Stacking of close-packed layers, with J₁, J₂, J₃, J₄, K and L

An infinite stack of close-packed layers has each layer in position A, B or C, unlike the one below. Let σᵢ = +1 if the step to layer i is A→B, B→C or C→A, and −1 otherwise. The energy is the sum over i of w = −J₁σᵢ₋₁σᵢ − J₂σᵢ₋₂σᵢ − J₃σᵢ₋₃σᵢ − J₄σᵢ₋₄σᵢ − Kσᵢ₋₄σᵢ₋₃σᵢ₋₁σᵢ − Lσᵢ₋₅σᵢ₋₄σᵢ₋₁σᵢ. Bound the least energy per layer, E₀, over all sequences, for (J₁, J₂, J₃, J₄, K, L) = (−4, −5, −3, −3, −4, −4), (−2, −2, 1, −1, −2, −1) and (−4, 2, −4, −4, −3, −1).

Call a layer h if its two neighbours have the same position, and c otherwise. Then σ changes sign exactly at the h layers, so the letters fix every term. A sequence is a walk v → v′ on 16 states, the last four symbols, and w(x) is the cost of appending x. For any function u, u(v′) − u(v) telescopes, so E₀ ≥ min [w + u(v′) − u(v)] over all steps. Any cycle's mean cost is an upper bound, and the best u reaches the minimum mean cycle.

For (−4, −5, −3, −3, −4, −4), no step is cheaper than appending h to cccc, so E₀ ≥ −4 − 5 − 3 − 3 − 4 − 4 = −23. Let fₖ(v) = min [w + fₖ₋₁(v′)], with f₀ = 0, be the least cost of k steps from v.

v | w(c) | w(h) | f₁ | f₂ | f₃ | f₄ | f₅ | f₆ | f₇ | f₈ | f₉ | f₁₀ | f₁₁ | f₁₂
cccc | 23 | −23 | −23 | −24 | −37 | −38 | −45 | −48 | −55 | −58 | −65 | −72 | −79 | −80
ccch | 1 | −1 | −1 | −14 | −15 | −22 | −25 | −32 | −35 | −42 | −49 | −56 | −57 | −60
cchc | 11 | −11 | −11 | −12 | −15 | −18 | −25 | −36 | −37 | −40 | −47 | −50 | −61 | −62
cchh | 13 | −13 | −13 | −14 | −21 | −24 | −31 | −34 | −41 | −48 | −55 | −56 | −59 | −66
chcc | 9 | −9 | −9 | −16 | −27 | −28 | −31 | −34 | −41 | −52 | −53 | −56 | −63 | −66
chch | −1 | 1 | −1 | −4 | −7 | −14 | −25 | −26 | −29 | −36 | −39 | −50 | −51 | −54
chhc | 9 | −9 | −9 | −18 | −21 | −24 | −31 | −42 | −43 | −46 | −49 | −56 | −67 | −68
chhh | −1 | 1 | −1 | −8 | −11 | −18 | −21 | −28 | −35 | −42 | −43 | −46 | −53 | −60
hccc | 15 | −15 | −15 | −16 | −29 | −30 | −37 | −40 | −47 | −50 | −57 | −64 | −71 | −72
hcch | −7 | 7 | −7 | −18 | −19 | −22 | −25 | −32 | −43 | −44 | −47 | −54 | −57 | −68
hchc | 3 | −3 | −3 | −6 | −13 | −24 | −25 | −28 | −31 | −38 | −49 | −50 | −53 | −60
hchh | 5 | −5 | −5 | −6 | −13 | −16 | −23 | −26 | −37 | −40 | −47 | −48 | −51 | −62
hhcc | 1 | −1 | −1 | −14 | −19 | −28 | −29 | −36 | −39 | −46 | −49 | −56 | −63 | −70
hhch | −9 | 9 | −9 | −12 | −15 | −22 | −33 | −34 | −37 | −40 | −47 | −58 | −59 | −62
hhhc | 1 | −1 | −1 | −10 | −13 | −18 | −27 | −34 | −35 | −38 | −45 | −48 | −59 | −62
hhhh | −9 | 9 | −9 | −10 | −19 | −22 | −27 | −36 | −43 | −44 | −47 | −54 | −57 | −68

Cutting the walk into free pieces of k steps gives E₀ ≥ min fₖ/k = −23, −12, −37/3, −19/2, −9, −8, −55/7, −29/4, −65/9, −36/5, −79/11, −20/3. Karp's algorithm finds the cycle (cchch) = 15R, which gives E₀ ≤ −5, leaving gaps of 64%, 25%, 26%, 16%, 14%, 11%, 10%, 8.0%, 7.9%, 7.9%, 7.8%, 6.0%. Gaps are relative to the full range of the energy per layer, from the minimum to the maximum mean cycle, 28. Take u = min [fₖ + 5k] over k = 0 to 12. Then no excess Δ = w + u(v′) − u(v) + 5 is negative:

v | u | Δ(c) | Δ(h)
cccc | −24 | 28 | 0
ccch | −6 | 6 | 0
cchc | −6 | 10 | 0
cchh | −10 | 16 | 0
chcc | −12 | 10 | 0
chch | 0 | 0 | 4
chhc | −12 | 16 | 0
chhh | −2 | 2 | 0
hccc | −16 | 12 | 0
hcch | −8 | 0 | 10
hchc | −4 | 0 | 6
hchh | −2 | 0 | 0
hhcc | −10 | 0 | 6
hhch | −8 | 0 | 20
hhhc | −4 | 0 | 0
hhhh | −8 | 0 | 14

Δ vanishes along chch → hchc → chcc → hcch → cchc → chch, which repeats (cchch), the polytype 15R with layers ABCACBCABACABCB, so E₀ = (3J₂ + 3J₃ + 3L − J₁ − J₄ − K)/5 = −5. The only other such cycle, (ccchhhh) = 7H, shares no state with it, so there is no residual entropy. Now vary J₂ alone. As E₀ is concave, certificates at the crossings and limits (not shown) prove the whole table.

a ground state | E₀ | range
(ch) = 4H | 3 + J₂ | J₂ ≤ −25/2
(cchch) = 15R | (3J₂ − 10)/5 | −25/2 ≤ J₂ ≤ −5
(ccchhhh) = 7H | (−50 − 3J₂)/7 | −5 ≤ J₂ ≤ 16
(cccchhhh) = 24R | (−12 − J₂)/2 | 16 ≤ J₂ ≤ 20
(h) = 2H | 4 − J₂ | J₂ ≥ 20

For (−2, −2, 1, −1, −2, −1), no step is cheaper than appending h to cccc, so E₀ ≥ −2 − 2 + 1 − 1 − 2 − 1 = −7.

v | w(c) | w(h) | f₁ | f₂ | f₃ | f₄ | f₅ | f₆ | f₇ | f₈
cccc | 7 | −7 | −7 | −10 | −13 | −16 | −19 | −20 | −25 | −26
ccch | 3 | −3 | −3 | −6 | −9 | −12 | −13 | −18 | −19 | −22
cchc | 7 | −7 | −7 | −8 | −11 | −12 | −15 | −18 | −21 | −22
cchh | 3 | −3 | −3 | −6 | −9 | −10 | −15 | −16 | −19 | −20
chcc | 1 | −1 | −1 | −4 | −7 | −10 | −13 | −16 | −17 | −22
chch | 1 | −1 | −1 | −4 | −5 | −8 | −11 | −14 | −15 | −18
chhc | 5 | −5 | −5 | −6 | −11 | −12 | −15 | −16 | −19 | −22
chhh | −3 | 3 | −3 | −6 | −7 | −12 | −13 | −16 | −17 | −20
hccc | 5 | −5 | −5 | −8 | −11 | −14 | −17 | −18 | −23 | −24
hcch | 1 | −1 | −1 | −6 | −7 | −10 | −11 | −16 | −17 | −20
hchc | 5 | −5 | −5 | −6 | −9 | −10 | −13 | −16 | −19 | −20
hchh | 1 | −1 | −1 | −4 | −7 | −10 | −13 | −14 | −17 | −18
hhcc | −1 | 1 | −1 | −6 | −9 | −12 | −15 | −18 | −19 | −24
hhch | −1 | 1 | −1 | −6 | −7 | −10 | −11 | −14 | −17 | −20
hhhc | 3 | −3 | −3 | −4 | −9 | −10 | −13 | −14 | −17 | −20
hhhh | −5 | 5 | −5 | −8 | −9 | −14 | −15 | −18 | −19 | −22

So E₀ ≥ min fₖ/k = −7, −5, −13/3, −4, −19/5, −10/3, −25/7, −13/4. Karp's algorithm finds the cycle (chchhh) = 6H, which gives E₀ ≤ −7/3, leaving gaps of 50%, 29%, 21%, 18%, 16%, 11%, 13%, 9.8%. Gaps are relative to the full range, 28/3. Take u = min [fₖ + (7/3)k] over k = 0 to 8. Then no excess Δ = w + u(v′) − u(v) + 7/3 is negative:

v | u | Δ(c) | Δ(h)
cccc | −26/3 | 28/3 | 0
ccch | −4 | 14/3 | 0
cchc | −14/3 | 32/3 | 0
cchh | −10/3 | 14/3 | 0
chcc | −10/3 | 0 | 8/3
chch | 0 | 2/3 | 0
chhc | −4 | 6 | 0
chhh | −8/3 | 0 | 10/3
hccc | −20/3 | 16/3 | 0
hcch | −2 | 2/3 | 0
hchc | −8/3 | 20/3 | 0
hchh | −4/3 | 2/3 | 0
hhcc | −16/3 | 0 | 20/3
hhch | −4/3 | 0 | 10/3
hhhc | −2 | 2 | 0
hhhh | −14/3 | 0 | 22/3

Δ vanishes along chhh → hhhc → hhch → hchc → chch → hchh → chhh, which repeats (chchhh), the polytype 6H with layers ABCBAB, so E₀ = (J₁ + J₂ − J₃ + J₄ + K − L)/3 = −7/3. No other cycle ties. A cheapest fault, …(chchhh) chchchhh (chchhh)…, pays 2/3 on chch → hchc. Now vary L alone.

a ground state | E₀ | range
(cccchhhh) = 24R | L | L ≤ −4
(chchh) = 10H | (3L − 8)/5 | −4 ≤ L ≤ −8/7
(chchhh) = 6H | (−8 − L)/3 | −8/7 ≤ L ≤ −1/2
(ch) = 4H | −3 − L | L ≥ −1/2

For (−4, 2, −4, −4, −3, −1), no step is cheaper than appending h to cchh, so E₀ ≥ −4 − 2 − 4 − 4 − 3 − 1 = −18.

v | w(c) | w(h) | f₁ | f₂ | f₃ | f₄ | f₅ | f₆
cccc | 14 | −14 | −14 | −16 | −34 | −38 | −40 | −42
ccch | 2 | −2 | −2 | −20 | −24 | −26 | −28 | −32
cchc | −2 | 2 | −2 | −2 | −18 | −22 | −34 | −38
cchh | 18 | −18 | −18 | −22 | −24 | −26 | −30 | −36
chcc | 0 | 0 | 0 | −12 | −18 | −32 | −36 | −38
chch | 4 | −4 | −4 | −20 | −24 | −26 | −28 | −32
chhc | 0 | 0 | 0 | −2 | −18 | −22 | −34 | −38
chhh | 4 | −4 | −4 | −6 | −8 | −12 | −18 | −32
hccc | 12 | −12 | −12 | −14 | −32 | −36 | −38 | −40
hcch | 0 | 0 | 0 | −18 | −22 | −24 | −26 | −34
hchc | −4 | 4 | −4 | −4 | −16 | −22 | −36 | −40
hchh | 16 | −16 | −16 | −20 | −22 | −24 | −28 | −34
hhcc | −2 | 2 | −2 | −14 | −16 | −34 | −38 | −40
hhch | 2 | −2 | −2 | −18 | −22 | −24 | −26 | −34
hhhc | −2 | 2 | −2 | −4 | −16 | −20 | −36 | −40
hhhh | 2 | −2 | −2 | −4 | −6 | −14 | −18 | −34

So E₀ ≥ min fₖ/k = −18, −11, −34/3, −19/2, −8, −7. Karp's algorithm finds the cycle (ccchhhh) = 7H, which gives E₀ ≤ −38/7, leaving gaps of 65%, 29%, 30%, 21%, 13%, 8.1%. Gaps are relative to the full range, 136/7. Take u = min [fₖ + (38/7)k] over k = 0 to 6. Then no excess Δ = w + u(v′) − u(v) + 38/7 is negative:

v | u | Δ(c) | Δ(h)
cccc | −124/7 | 136/7 | 0
ccch | −64/7 | 68/7 | 0
cchc | −48/7 | 0 | 36/7
cchh | −88/7 | 204/7 | 0
chcc | −72/7 | 0 | 60/7
chch | −64/7 | 68/7 | 0
chhc | −48/7 | 0 | 36/7
chhh | 0 | 4/7 | 0
hccc | −110/7 | 108/7 | 0
hcch | −50/7 | 40/7 | 0
hchc | −62/7 | 0 | 64/7
hchh | −74/7 | 176/7 | 0
hhcc | −86/7 | 0 | 88/7
hhch | −50/7 | 40/7 | 0
hhhc | −62/7 | 0 | 64/7
hhhh | −10/7 | 0 | 24/7

Δ vanishes along hhhh → hhhc → hhcc → hccc → ccch → cchh → chhh → hhhh, which repeats (ccchhhh), the polytype 7H with layers ABCABAB, so E₀ = (J₁ − 3J₂ + J₃ + J₄ + 5K + 5L)/7 = −38/7. No other cycle ties. A cheapest fault, …(ccchhhh) ccchhhccchhhh (ccchhhh)…, pays 4/7 on chhh → hhhc. Now vary J₃ alone.

a ground state | E₀ | range
(h) = 2H | 2 + J₃ | J₃ ≤ −8
(ccchhhh) = 7H | (J₃ − 34)/7 | −8 ≤ J₃ ≤ −10/3
(ccchhh) = 12H | −16/3 | −10/3 ≤ J₃ ≤ 2/3
(chhh) = 8H | (−10 − J₃)/2 | 2/3 ≤ J₃ ≤ 34/3
(chh) = 9R | (2 − 3J₃)/3 | J₃ ≥ 34/3